Making a bootstrap see the offset charge of a loop of four Josephson junctions

Superconducting islands 1, 2 and 3 and the ground, 0, are joined by the junctions 1–0, 1–2, 2–3 (flux phase π) and 3–0. A junction of the default area, 1, has capacitance C and Josephson energy 3, in units of e²/2C. H = 4(n − g)ᵀc⁻¹(n − g) + V, where c is the capacitance matrix in units of C, nⱼ = −i ∂/∂φⱼ counts Cooper pairs, with no cut-off, the offset charges are g = (0.3, 0.5, 0.25), and
  V = −3 cos φ₁ − 3 cos φ₃ − 3 cos(φ₁ − φ₂) + 3 cos(φ₂ − φ₃).
Bound the ground energy E₀.

Bounds, including those on ε and the shift, are rounded outwards (lower ones down, upper ones up). Gaps and percentages come from the printed numbers.

Here c = [2, −1, 0; −1, 2, −1; 0, −1, 2], so the charging energy at g = 0 is 3n₁² + 4n₁n₂ + 2n₁n₃ + 4n₂² + 4n₂n₃ + 3n₃². With the offsets it is 3n₁² + 4n₁n₂ + 2n₁n₃ + 4n₂² + 4n₂n₃ + 3n₃² − 4.3n₁ − 6.2n₂ − 4.1n₃ + 2.7075. With uⱼ = exp(iφⱼ), n − g has the same commutators as n, so squares alone can't prove more than the ground energy at g = 0. But charges are integers, which makes each of these products P nonnegative:
  n₁(n₁ − 1), n₂(n₂ − 1), n₃(n₃ − 1), (n₁ + n₂)(n₁ + n₂ − 1), (n₁ + n₃)(n₁ + n₃ − 1), (n₂ + n₃)(n₂ + n₃ − 1), (n₁ − n₃)(n₁ − n₃ − 1), (n₁ − n₂)(n₁ − n₂ + 1), (n₂ − n₃)(n₂ − n₃ − 1), (n₁ + n₂ + n₃ − 1)(n₁ + n₂ + n₃ − 2)

The bound that ignores the offset is min ε, where ε is the local energy of any exp F at g = 0. Take
  F = 0.5 cos φ₁ + 0.5 cos φ₃ + 0.5 cos(φ₁ − φ₂) − 0.5 cos(φ₂ − φ₃)
  ∂₁F = −0.5 sin φ₁ − 0.5 sin(φ₁ − φ₂)
  ∂₂F = 0.5 sin(φ₁ − φ₂) + 0.5 sin(φ₂ − φ₃)
  ∂₃F = −0.5 sin φ₃ − 0.5 sin(φ₂ − φ₃)
  ε = −1.5 − 1.5 cos φ₁ − 1.5 cos φ₃ + 0.375 cos 2φ₁ + 0.25 cos(φ₁ + φ₃) − 1.5 cos(φ₁ − φ₂) + 1.5 cos(φ₂ − φ₃) + 0.375 cos 2φ₃ + 0.25 cos(2φ₁ − φ₂) − 0.25 cos(φ₁ + φ₂ − φ₃) + 0.25 cos(φ₁ − φ₂ − φ₃) − 0.25 cos(φ₂ − 2φ₃) + 0.375 cos(2φ₁ − 2φ₂) − 0.25 cos(φ₁ − 2φ₂ + φ₃) + 0.375 cos(2φ₂ − 2φ₃)
A sum of squares proves ε ≥ −4.4, so E₀ ≥ −4.4. On the charge states (−1, 1, 0), (0, 0, 1), (0, 1, 0), (0, 1, 1), (1, 0, 0), (1, 1, 0),
  H = [3.8075, 0, −1.5, 0, 0, 0; 0, 1.6075, 1.5, 0, 0, 0; −1.5, 1.5, 0.5075, −1.5, −1.5, −1.5; 0, 0, −1.5, 3.4075, 0, 0; 0, 0, −1.5, 0, 1.4075, 0; 0, 0, −1.5, 0, 0, 3.2075],
and the vector (0.26, −0.41, 1, 0.28, 0.44, 0.29) gives E₀ ≤ −2.0.

Level L imposes ⟨O†O⟩ ≥ 0 on products of up to L of V's exponentials, or up to L − 1 and one charge, and ⟨O†PO⟩ ≥ 0 on products of up to L − 1. The duals are checked exactly. The gap is the distance to the best upper bound, relative to the shift E₀(g) − E₀(0) ≈ 0.233.

L | free moments | lower bound without P | with P | gap | seconds
1 | 38 | −4.51 | −4.51 | 5.2 | 0.04
2 | 340 | −3.6043 | −3.4724 | 0.74 | 6

A trial state with all |nⱼ| ≤ 9 gives E₀ ≤ −3.30. At g = 0, the last bound without P and a similar trial state put E₀(0) in [−3.6043, −3.5420], so the shift lies in [0.069, 0.305]. At level 2 the heaviest term with P is about 0.45 O†PO, with P = n₂(n₂ − 1) and O ≈ 1 + 0.1u₁ + 0.1u₃ + 0.1u₃⁻¹ + 0.1u₁⁻¹ − 0.2u₁u₂⁻¹ + 0.2u₂u₃⁻¹ + 0.2u₂⁻¹u₃ − 0.2u₁⁻¹u₂, rounded to tenths and without any smaller terms.

kept at level 2 (selected cases) | lower bound | part of the full gain
no P | −3.6043 | 0%
only ⟨P⟩ ≥ 0 | −3.6043 | 0%
only single islands' P | −3.4827 | 92.2%
only P = n₁(n₁ − 1) | −3.5587 | 34.6%
only P = n₂(n₂ − 1) | −3.5295 | 56.7%
only P = n₃(n₃ − 1) | −3.5731 | 23.7%
only P = (n₁ + n₂)(n₁ + n₂ − 1) | −3.5870 | 13.1%
only P = (n₁ + n₃)(n₁ + n₃ − 1) | −3.6040 | 0.2%
only P = (n₂ + n₃)(n₂ + n₃ − 1) | −3.5731 | 23.7%
only P = (n₁ + n₂ + n₃ − 1)(n₁ + n₂ + n₃ − 2) | −3.6043 | 0%
everything | −3.4724 | 100%

The last optimum without P has ⟨n⟩ = g, and its least ⟨P⟩ is ⟨n₂(n₂ − 1)⟩ = 0.032, so ⟨P⟩ ≥ 0 by itself doesn't exclude it.

As the first offset varies, with the products P shifted to follow it:

g₁ | E₀, from level 2 and a trial state
0 | [−3.44, −3.23]
0.2 | [−3.48, −3.30]
0.4 | [−3.46, −3.28]
0.6 | [−3.42, −3.17]
0.8 | [−3.41, −3.09]